Ground-state bootstrap of a chain of quartic oscillators

On the whole of ℝ³, with ħ = 1, H = ½(p_x² + p_y² + p_z²) + V and
  V = (x² + y² + z²) + (x⁴ + y⁴ + z⁴) + [(x² − y²)² + (y² − z²)²].
Bound the ground energy E₀ on both sides.

Bounds, including derived ones, are rounded outwards (lower ones down, upper ones up). Widths, growth factors and percentages come from the printed numbers, and keep two significant digits.

Expanded, V = 2x⁴ − 2x²y² + 3y⁴ − 2y²z² + 2z⁴ + x² + y² + z². The ground state is invariant under z → −z, y → −y, x → −x and (x, z) → (z, x). The partial derivatives of V are
  V_x = 8x³ − 4xy² + 2x
  V_y = −4x²y + 12y³ − 4yz² + 2y
  V_z = −4y²z + 8z³ + 2z
Stationarity, ⟨[H, O]⟩ = 0, gives
  O = xp_x: ⟨p_x²⟩ = 8⟨x⁴⟩ − 4⟨x²y²⟩ + 2⟨x²⟩
  O = yp_y: ⟨p_y²⟩ = −4⟨x²y²⟩ + 12⟨y⁴⟩ − 4⟨y²z²⟩ + 2⟨y²⟩
So E₀ = ⟨ε⟩, with ε = 6x⁴ − 6x²y² + 9y⁴ − 6y²z² + 6z⁴ + 2x² + 2y² + 2z².

Every state has ⟨O†O⟩ ≥ 0, and the ground state also has ⟨O†[H, O]⟩ ≥ 0, as O cannot lower its energy. For O = ∂_x + W, with a polynomial W, these are ⟨P⟩ ≥ 0 and ⟨N⟩ ≥ 0, where
  P = xV_x + W² − W_x, N = ½V_xx − 2WV_x + 0.5|∇W|², and likewise in the other variables.

From below:
  O = ∂_x + 1.8x: P₁ = 8x⁴ − 4x²y² + 5.24x² − 1.8
  O = ∂_y + 1.8y: P₂ = −4x²y² + 12y⁴ − 4y²z² + 5.24y² − 1.8
  O = ∂_z + 1.8z: P₃ = −4y²z² + 8z⁴ + 5.24z² − 1.8
  ε − 0.5P₁ − 0.5P₂ − 0.5P₃ = 2x⁴ − 2x²y² + 3y⁴ − 2y²z² + 2z⁴ − 0.62x² − 0.62y² − 0.62z² + 2.7
This equals 2.4 + vᵀGv, where the positive pivots of G's Gaussian elimination show that it is a sum of squares:
  v = (z², y², x², 1), G = [2, −1, 0, −0.31; −1, 3, −1, −0.31; 0, −1, 2, −0.31; −0.31, −0.31, −0.31, 0.3], pivots ≈ 2.0, 2.5, 1.6, 0.012
Hence E₀ ≥ 2.4.

From above:
  O = ∂_x + 3.3x: N₄ = −52.8x⁴ + 26.4x²y² − 1.2x² − 2y² + 6.445
  O = ∂_y + 3.9y: N₅ = 31.2x²y² − 93.6y⁴ + 31.2y²z² − 2x² + 2.4y² − 2z² + 8.605
  O = ∂_z + 3.3z: N₆ = 26.4y²z² − 52.8z⁴ − 2y² − 1.2z² + 6.445
  −ε − 0.18N₄ − 0.15N₅ − 0.18N₆ = 3.504x⁴ − 3.432x²y² + 5.04y⁴ − 3.432y²z² + 3.504z⁴ − 1.484x² − 1.64y² − 1.484z² − 3.61095
This equals −4.7 + vᵀGv:
  v = (z², y², x², 1), G = [3.504, −1.716, 0, −0.742; −1.716, 5.04, −1.716, −0.82; 0, −1.716, 3.504, −0.742; −0.742, −0.82, −0.742, 1.08905], pivots ≈ 3.5, 4.2, 2.8, 0.063
Hence E₀ ≤ 4.7.

Give weight 1 to x, y and z and weight 2 to each momentum. Both conditions, for all O up to a total weight, and stationarity, for products of two such O, form a semidefinite program in the moments. Its least and greatest ⟨H⟩ bound E₀, and its duals are checked exactly. The width between the bounds is relative to the zero-point energy, E₀ − min V ≈ 3.10.

constraints | free moments | lower | upper | width | seconds
⟨V⟩ with position moments only | 6 | 0 | none | — | 0.02
weight 2, without ⟨O†[H, O]⟩ ≥ 0 | 6 | 2.41 | none | — | 0.03
weight 2 (13 operators) | 6 | 2.41 | 4.64 | 0.72 | 0.05
weight 3 (32 operators) | 14 | 3.0979 | 3.178 | 0.026 | 0.1
weight 4 (71 operators) | 27 | 3.104442 | 3.1058 | 4.4×10⁻⁴ | 0.3
weight 5 (140 operators) | 49 | 3.10451229 | 3.1045158 | 1.1×10⁻⁶ | 1
weight 6 (259 operators) | 81 | 3.10451287 | 3.10451290 | 9.7×10⁻⁹ | 5

Trial states give E₀ ≤ 3.1083 (Hartree product) and E₀ ≤ 3.10451288 (24 oscillator states a variable). The bootstrap's upper bound passes the first at weight 4.

With constraints left out at weight 4, each bound's distance from the opposite end of the best interval, [3.10451287, 3.10451288], grows by the factor in brackets:

restriction | lower | upper
no product of two momenta | 3.10415 (×5.1) | 3.1062 (×1.3)
⟨O†O⟩ only without momenta | 2.52 (×8200) | 3.28 (×140)
⟨O†O⟩ only to weight 3 | 3.0984 (×86) | 3.128 (×18)
no O of weight 4 acts on x or z | 3.1001 (×62) | 3.155 (×39)
no O of weight 4 acts on y | 3.1010 (×50) | 3.144 (×31)

The same constraints bound other means. The further columns are uncertified.

mean of | certified at weight 4 | a loose optimum at weight 2, without ⟨O†[H, O]⟩ ≥ 0 | Hartree product state
x² | [0.20933, 0.20976] | 0.28 | 0.21
y² | [0.19593, 0.19657] | 0.28 | 0.20
x²y² | [0.04294, 0.04324] | 0.080 | 0.041
x²z² | [0.04386, 0.04419] | 0.080 | 0.044
x⁴ | [0.12068, 0.12087] | 0.080 | 0.12
p_x² | [1.21258, 1.21336] | 0.88 | 1.21

The covariance of x² and y² is in [0.00170, 0.00223], so they are correlated. O = x − 0.1x³ + 0.05xy² has zero mean, ⟨O[H, O]⟩ ≤ 0.4522 and ⟨O²⟩ ≥ 0.1903, so E₁ − E₀ ≤ 2.377 (diagonalization gives 2.369). A Gaussian with variances 0.2, 0.19 and 0.2 gives E₀ ≤ 3.1508, above the best upper bound by 1.5% of the zero-point energy.